Casimir bounds for Cu₆Mn₄ as a 10-site fragment of the square lattice

Sites 1, 4, 7, 8 are Mn²⁺ (s = 5/2); sites 2, 3, 5, 6, 9, 10 are Cu²⁺ (s = 1/2). H = Σ J Sᵢ·Sⱼ over 12 bonds (model values, cm⁻¹):
J = 100 on 5–6, 9–10
J = 30 on 1–2, 1–6, 2–7, 3–4, 3–8, 4–9, 6–7, 8–9
J = −20 on 2–3
J = 3 on 7–8
Bound E₀, the lowest of its 82,944 energies, by splitting H into solvable pieces.

Bounds, including those in the coupled state's steps, are rounded outwards (lower ones down, upper ones up). Gaps, the slack and its shares come from the printed numbers.

If H is a sum of pieces, E₀ is at least the sum of their lowest eigenvalues. S(A) sums the spins on the sites A, so S(A)² = Σ s(s+1) + 2Σ Sᵢ·Sⱼ. Two such spins of sizes a and b, coupled to c (written a ⊗ b → c), have S(A)·S(B) = [c(c+1) − a(a+1) − b(b+1)]/2. Images are under (1 4)(2 3)(5 10)(6 9)(7 8).

Minimizing each bond, E₀ ≥ −8×30×(1/2)×(5/2 + 1) − 20×(1/2)×(1/2) − 2×100×(1/2)×(1/2 + 1) − 3×(5/2)×(5/2 + 1) = −601.25. That would need S₆·S(1,5,7) = −2×1.75 − 0.75 = −4.25, below its minimum −3.25.

A star is a site with some of its neighbours. A linear program shares the couplings among stars:
  30 S₆·S(1,5,7) ≥ −30×(1/2)×(11/2 + 1) = −97.5; likewise S₉·S(4,8,10)
  30 S₂·S(1,7) ≥ −30×(1/2)×(5 + 1) = −90; likewise S₃·S(4,8)
  −20 S₂·S₃ ≥ −20×(1/2)×(1/2) = −5
  70 S₅·S₆ ≥ −70×(1/2)×(1/2 + 1) = −52.5; likewise S₉·S₁₀
  3 S₇·S₈ ≥ −3×(5/2)×(5/2 + 1) = −26.25
Pairs in several pieces get their full J: 70 + 30 = 100 on 5–6 (and pairs equivalent by symmetry). So E₀ ≥ −2×97.5 − 2×90 − 5 − 2×52.5 − 26.25 = −511.25. Bicliques such as S(1,7)·S(2,6) gain nothing.

Any state's mean energy bounds E₀ from above. A collinear state with 2, 4, 6, 8, 10 down frustrates 2–3 and gives −8×37.5 − 2×25 − 18.75 + 5 = −363.75. In a coupled state Sᵢ acts as gᵢS(A) (projection theorem), with g = 1 at first. Joining A to B adds the energy K times the product S(A)·S(B), where K = Σ J gᵢgⱼ over the bonds between them:
  Align S(1,7) to 5: g = 1/2.
  Align S(4,8) to 5: g = 1/2.
  S₃ with S(4,8), 1/2 ⊗ 5 → 9/2: product (24.75 − 0.75 − 30)/2 = −3, K = 2×30×(1/2) = 30, energy −90; g scales by (0.75 − 3)/24.75 = −1/11 and 12/11.
  S(3,4,8) with S₁₀, 9/2 ⊗ 1/2 → 5: product (30 − 24.75 − 0.75)/2 = 2.25, K = 0, energy 0; g scales by (24.75 + 2.25)/30 = 9/10 and 1/10.
  S(3,4,8,10) with S₉, 5 ⊗ 1/2 → 9/2: product (24.75 − 30 − 0.75)/2 = −3, K = 2×30×(27/55) + 100×(1/10) = 434/11, energy −1302/11; g scales by (30 − 3)/24.75 = 12/11 and −1/11.
  S(3,4,8,9,10) with S₆, 9/2 ⊗ 1/2 → 5: product (30 − 24.75 − 0.75)/2 = 2.25, K = 0, energy 0; g scales by (24.75 + 2.25)/30 = 9/10 and 1/10.
  S(1,7) with S₂, 5 ⊗ 1/2 → 9/2: product (24.75 − 30 − 0.75)/2 = −3, K = 2×30×(1/2) = 30, energy −90; g scales by (30 − 3)/24.75 = 12/11 and −1/11.
  S(1,2,7) with S₅, 9/2 ⊗ 1/2 → 5: product (30 − 24.75 − 0.75)/2 = 2.25, K = 0, energy 0; g scales by (24.75 + 2.25)/30 = 9/10 and 1/10.
  S(1,2,5,7) with S(3,4,6,8,9,10), 5 ⊗ 5 → 0: product (0 − 30 − 30)/2 = −30, K = 2×30×(1/10)×(27/55) − 20×(−9/110)×(−243/3025) + 100×(1/10)×(1/10) + 3×(1458/3025)×(27/55) > 4.5238, energy < −135.71.
So E₀ ≤ −2×90 − 1302/11 − 135.71 < −434.07, with S = 0.

method | certified E₀ | relative gap to −447.739
12 bonds | ≥ −601.25 | 34%
+ 26 stars | ≥ −511.25 | 14%
+ 3 bicliques | ≥ −511.25 | 14%
+ mixtures of S(A)², S(B)², S(A)·S(B) (0.8 s) | ≥ −503.22 | 12%
SDP, ⟨O†O⟩ ≥ 0 for O linear in the spins (25 moments, <0.1 s) | ≥ −776.07 | 73%
SDP, O quadratic (431 moments, 0.3 s) | ≥ −447.795 | 0.013%
collinear | ≤ −363.75 | 19%
coupled | ≤ −434.07 | 3.1%
matrix-product state (33 multiplets kept, S = 0, 0.6 s) | ≤ −447.739 | 0

Uncertified ⟨Sᵢ·Sⱼ⟩, averaged over images, in the matrix-product state (coupled state in brackets): −1.51 (−1.50) on 1–2, −1.28 (−1.47) on 1–6, −0.17 (−0.20) on 2–3, −1.48 (−1.50) on 2–7, −0.48 (−0.30) on 5–6, −1.27 (−1.47) on 6–7, −7.40 (−7.10) on 7–8. The last split's slack, −447.739 + 511.25 = 63.511, divides among its pieces by how far their means in that state (from unrounded correlations) exceed their minima:
piece | mean | minimum | share with images
70 S₅·S₆ | −33.7 | −52.5 | 59%
30 S₆·S(1,5,7) | −91.1 | −97.5 | 20%
−20 S₂·S₃ | 3.5 | −5 | 13%
3 S₇·S₈ | −22.2 | −26.25 | 6%
30 S₂·S(1,7) | −89.74 | −90 | 1%
Rounding makes the shares total 99%.